Four bosons on a ring with a sideways force

Four bosons (ħ = m = 1) move in the continuum on a ring of circumference 8, with −4 ≤ x ≤ 4, in the potential v(x) = −2 cos(πx/4). They have the softened dipolar repulsion w(r) = 2/(r² + 1)^(3/2) along the chord r = (8/π)|sin(πΔx/8)|. E is the lowest level without flux. What does a flux Φ of half a quantum do?

Bounds, including those on w and one-particle levels, are rounded outwards (lower ones down, upper ones up). Gaps come from the printed numbers.

The lowest one-particle levels are:
Φ | orbital | free wavenumber | energy to first order in v | certified at least
0 | 1 | 0 | 0 + 0 | −1.465
0 | 2, 3 | ±(1/4)π | 0.308 + 0 ± 0 | −0.438, 0.490
0 | 4, 5 | ±(1/2)π | 1.234 + 0 ± 0 | 1.336, 1.836
½ | 1, 2 | ±(1/8)π | 0.077 + 0 ± 1.000 | −1.465, −0.438
Dropping w gives E ≥ −4 × 1.465 = −5.860, and w ≥ w(8/π) ≥ 0.097 for each of six pairs raises that to −5.278.

A preliminary trial state gives E ≤ −0.45. Bazley's inequality w ≥ P[P(w + c)⁻¹P]⁻¹P − c holds for any projection P and shift c > 0. If P keeps the orbital products with energy under the cutoff −0.45 + 6c, all others stay at or above −0.45, and a finite matrix gives the bound. Projected singly, the pairs in the orbitals (1,1,1,1), even or odd under exchange, would trade means for harmonic means:
pair | number | ⟨w⟩ | 1/⟨1/(w + 0.3)⟩ − 0.3
(1,1) even | 6 | 1.159 | 0.868
First order is about −5.860 + 6 × 1.159 ≈ 1.094. The cutoff 1.35 keeps 43 states and gives −0.547. The best trial state's main configurations in the first eight orbitals have these uncertified weights.
orbitals | energy | in that matrix's lowest state | in the best trial state
(1,1,1,1) | −4 × 1.465 = −5.860 | 0.4094 | 0.4067
(1,1,1,3) | −3 × 1.465 + 0.490 = −3.905 | 0.4049 | 0.4002
(1,1,2,2) | −2 × 1.465 − 2 × 0.438 = −3.806 | 0.1082 | 0.1095
(1,1,3,3) | −2 × 1.465 + 2 × 0.490 = −1.950 | 0.0342 | 0.0353
(1,1,2,4) | −2 × 1.465 − 0.438 + 1.336 = −2.032 | 0.0081 | 0.0088
(1,2,2,3) | −1.465 − 2 × 0.438 + 0.490 = −1.851 | 0.0081 | 0.0078
(1,1,1,5) | −3 × 1.465 + 1.836 = −2.559 | 0.0072 | 0.0074
all others | – | 0.0199 | 0.0243

Rayleigh–Ritz gives upper bounds, and gaps are relative to w's effect, 5.40.
c | cutoff | states | lower | upper | gap | time
0.3 | 1.35 | 43 | −0.55 | −0.44 | 2.0% | 50 ms
0.7 | 3.75 | 104 | −0.481 | −0.457 | 0.44% | 60 ms
1.5 | 8.55 | 314 | −0.4650 | −0.4612 | 0.070% | 0.11 s
3 | 17.55 | 1055 | −0.46215 | −0.46189 | 0.0048% | 0.77 s
At the fixed cutoff 8.55, c = 0.075 gives −0.4727, c = 0.75 gives −0.4669, c = 1.5 gives −0.4650 and c = 1.65 gives only the omitted states' 8.55 − 6 × 1.65 = −1.35. Altogether −0.46215 ≤ E ≤ −0.46189.

The same method encloses the other state.
state | bound without w | main orbitals and weight | lower | upper | minus E
lowest level at Φ = ½ | −5.860 | (1,1,1,1), 42% | −0.45376 | −0.45350 | [0.00813, 0.00865]
The flux raises the ground state by between 0.00813 and 0.00865.

Other repulsions give:
w | ground state at Φ = 0 | at Φ = ½ | shift
0.2/(r² + 1)^(3/2) | [−5.17839, −5.17834] | [−5.17832, −5.17829] | [0.00002, 0.00010]
0.5/(r² + 1)^(3/2) | [−4.21788, −4.21775] | [−4.21772, −4.21758] | [0.00003, 0.00030]
1/(r² + 1)^(3/2) | [−2.7833, −2.7819] | [−2.7826, −2.7810] | [−0.0007, 0.0023]
3/(r² + 1)^(3/2) | [1.32080, 1.32156] | [1.35774, 1.35854] | [0.03618, 0.03774]